Free energy of the three-level solid-on-solid model on the hyperkagome lattice

The infinite hyperkagome lattice has sites A to F in each cell (x,y,z). The bonds are A–B(1,0,0), A–C, A–D, A–F(0,0,−1), B–C, B–E, B–F(−1,0,−1), C–D, C–E, D–E(0,−1,0), D–F, E–F(0,1,0) and their translates, where a bare letter means cell 0. Each site has a height h = 0 to 2, with steps gᵢⱼ = |hᵢ − hⱼ|, and eᵢ is 1 at either wall (h = 0 or 2) and 0 between them. The Boltzmann weight has a factor (2/3)^gᵢⱼ for each bond and (4/3)^eᵢ for each site. Z sums these weights on a box of N sites with free boundaries. Bound p = lim (ln Z)/N, which is −βf per site.

Bounds are rounded outwards (lower ones down, upper ones up). Gaps and percentages come from the printed numbers.

Give the states 0, 1, 2 independent probabilities (2/7, 3/7, 2/7) on every site. By Gibbs–Bogoliubov, p is at least any state's entropy plus its mean log weight, here 1.07899 + (80/49) ln(2/3) + (4/7) ln(4/3), so p ≥ 0.5813.

Order the sites by z, then y, then x, then letter, and write the weight as a product of one factor W per site, which depends on that site and on a few earlier ones, its shield. Summing over the last site turns its W into a number R(shield), and so on backwards, so each site multiplies Z by between min R and max R. Moving a positive factor from some sites in one W to their translates in another leaves p unchanged, and can make R more even. Each site is numbered 0, and its shield 1, 2, … is the first k of its list, but always includes those before the semicolon, with which it interacts.
A: F(0,0,−1); E(0,−1,0), A(−1,0,0), F(−1,0,−1), E(1,−1,0), F(1,0,−1), F(0,1,−1)
B: A(−1,0,0), F(−1,0,−1); A, E(0,−1,0), F(0,1,−1), F(−1,1,−1), E(−1,0,0)
C: B, A; E(0,−1,0), F(0,1,−1), F(−1,1,−1), F(−1,0,0), E(−1,0,0)
D: C, A, E(0,−1,0); F(−1,0,0), F(−1,−1,0), E(1,−1,0), F(0,−1,0)
E: C, B; F(0,1,−1), F(−1,1,−1), E(−1,0,0), F(0,2,−1), F(−1,0,0)
F: D, E(0,−1,0); F(−1,0,0), F(−1,−1,0), E(1,−1,0), F(0,−1,0), E
Shield states are listed up to reflecting the heights.

With nothing moved, only the sites that interact with site 0 matter.
A: W = (2/3)^g₀₁ · (4/3)^e₀, so R(0) = 4/3 + 2/3 + 16/27 = 70/27, R(1) = 2×8/9 + 1 = 25/9.
B: W = (2/3)^(g₀₁ + g₀₂) · (4/3)^e₀, so R(00) = 4/3 + 4/9 + 64/243 = 496/243, R(01) = R(10) = 8/9 + 2/3 + 32/81 = 158/81, R(02) = 2×16/27 + 4/9 = 44/27, R(11) = 2×16/27 + 1 = 59/27.
C: W = (2/3)^(g₀₁ + g₀₂) · (4/3)^e₀, so R(00) = 4/3 + 4/9 + 64/243 = 496/243, R(01) = R(10) = 8/9 + 2/3 + 32/81 = 158/81, R(02) = 2×16/27 + 4/9 = 44/27, R(11) = 2×16/27 + 1 = 59/27.
D: W = (2/3)^(g₀₁ + g₀₂ + g₀₃) · (4/3)^e₀, so R(000) = 1.3333 + 0.2963 + 0.1171 ≈ 1.747, R(001) = R(010) = R(100) = 0.889 + 0.444 + 0.176 = 1.509, R(002) = R(020) = R(022) = 0.593 + 0.296 + 0.263 = 1.152, R(011) = R(101) = R(110) = 0.593 + 0.667 + 0.263 = 1.523, R(012) = R(021) = R(102) = 2×0.3951 + 0.4444 ≈ 1.235, R(111) = 2×0.395 + 1 = 1.790.
E: W = (2/3)^(g₀₁ + g₀₂) · (4/3)^e₀, so R(00) = 4/3 + 4/9 + 64/243 = 496/243, R(01) = R(10) = 8/9 + 2/3 + 32/81 = 158/81, R(02) = 2×16/27 + 4/9 = 44/27, R(11) = 2×16/27 + 1 = 59/27.
F: W = (2/3)^(g₀₁ + g₀₂) · (4/3)^e₀, so R(00) = 4/3 + 4/9 + 64/243 = 496/243, R(01) = R(10) = 8/9 + 2/3 + 32/81 = 158/81, R(02) = 2×16/27 + 4/9 = 44/27, R(11) = 2×16/27 + 1 = 59/27.
Hence, rounding outwards, 70/27 × 44/27 × 44/27 × 1.152 × 44/27 × 44/27 ≤ e^(6p) ≤ 25/9 × 59/27 × 59/27 × 1.791 × 59/27 × 59/27, and 0.507 ≤ p ≤ 0.789.

At k = 1, move factors from 1 of A to 0 of F; 2 of C to 0 of A; 1 of D to 0 of C; 1 of F to 0 of D; 1,2 of B to 0,1 of A; 1,2 of E to 0,1 of C and 1,2 of F to 0,3 of D.
A: W = (2/3)^g₀₁ · (4/3)^e₀ · (11/10)^(−e₀ + e₁) · (8/9)^g₀₁, so R(0) = 1.333 + 0.652 + 0.468 = 2.453, R(1) = 2×0.7183 + 1 ≈ 2.437.
B: W = (2/3)^(g₀₁ + g₀₂) · (4/3)^e₀ · (9/8)^g₁₂, so R(00) = 4/3 + 4/9 + 64/243 = 496/243, R(01) = R(10) = 1 + 3/4 + 4/9 = 79/36, R(02) = 2×3/4 + 9/16 = 33/16, R(11) = 2×16/27 + 1 = 59/27.
C: W = (2/3)^(g₀₁ + g₀₂) · (4/3)^e₀ · (11/10)^e₂ · (9/10)^e₀ · (8/9)^g₀₁, so R(00) = 1.320 + 0.435 + 0.206 = 1.961, R(01) = 0.800 + 0.593 + 0.281 = 1.674, R(02) = 0.5867 + 0.4346 + 0.4635 ≈ 1.485, R(10) = 0.782 + 0.733 + 0.348 = 1.863, R(11) = 2×0.474 + 1 = 1.948.
D: W = (2/3)^(g₀₁ + g₀₂ + g₀₃) · (4/3)^e₀ · (10/9)^e₁ · (6/7)^e₀ · (23/24)^g₀₃, so R(000) = 1.270 + 0.316 + 0.102 = 1.688, R(001) = 1.465, R(002) = 1.085, R(010) = 1.473, R(011) = 1.522, R(012) = 1.195, R(020) = R(022) = 1.110, R(021) = 1.215, R(100) = 1.326, R(101) = 1.370, R(102) = 0.311 + 0.426 + 0.339 = 1.076, R(110) = 1.354, R(111) = 1.649.
E: W = (2/3)^(g₀₁ + g₀₂) · (4/3)^e₀ · (9/8)^g₁₂, so R(00) = 4/3 + 4/9 + 64/243 = 496/243, R(01) = R(10) = 1 + 3/4 + 4/9 = 79/36, R(02) = 2×3/4 + 9/16 = 33/16, R(11) = 2×16/27 + 1 = 59/27.
F: W = (2/3)^(g₀₁ + g₀₂) · (4/3)^e₀ · (10/11)^e₀ · (7/6)^e₁ · (24/23)^g₁₂, so R(00) = 1.414 + 0.519 + 0.279 = 2.212, R(01) = 0.984 + 0.812 + 0.437 = 2.233, R(02) = 2×0.684 + 0.565 = 1.933, R(10) = 0.843 + 0.696 + 0.375 = 1.914, R(11) = 2×0.5387 + 1 ≈ 2.077.
Hence, rounding outwards, 2.436 × 496/243 × 1.484 × 1.075 × 496/243 × 1.913 ≤ e^(6p) ≤ 2.454 × 79/36 × 1.961 × 1.688 × 79/36 × 2.233, and 0.572 ≤ p ≤ 0.745.

Next, arbitrary moved factors are optimized for each side separately, the lower one by a local search. The upper bound is then the Markov entropy decomposition, which replaces the entropy per site by that of a site given its shield. Gaps are relative to Δ = p − 0.5696, the gain over uniformly random states, which is 0.0970 at the midpoint of the best bounds.
k | shield states | p ≥ | p ≤ | gap/Δ | time
1 | 36 | 0.633 | 0.712 | 81% | 0.2 s
2 | 39 | 0.636 | 0.705 | 71% | 0.1 s
3 | 84 | 0.655 | 0.680 | 26% | 0.3 s
4 | 246 | 0.6625 | 0.6720 | 9.8% | 0.4 s
5 | 732 | 0.6637 | 0.6699 | 6.4% | 0.7 s
6 | 2,190 | 0.6652 | 0.6681 | 3.0% | 2 s
7 | 6,564 | 0.6654 | 0.6678 | 2.5% | 23 s

The Bethe approximation, 0.6535, lies 12% of Δ below the best lower bound. At k = 4, the upper bound is 0.789 with nothing moved, 0.7455 with one-site factors, 0.6727 with pairs and 0.6720 with triples, as with all factors.

The local distribution that attains the k = 7 upper bound has, uncertified, ⟨gᵢⱼ⟩ = 0.625 and ⟨eᵢ⟩ = 0.659, against 0.816 and 0.571 in the product state. With the weight (4/3)^(eᵢ) changed to w^(eᵢ), w = 10/9 gives p ≤ 0.5545 and w = 8/5 gives p ≤ 0.7943. As p is convex in ln w, with slope ⟨eᵢ⟩, chords to p ≥ 0.6654 prove 0.608 ≤ ⟨eᵢ⟩ ≤ 0.707, averaged over sites.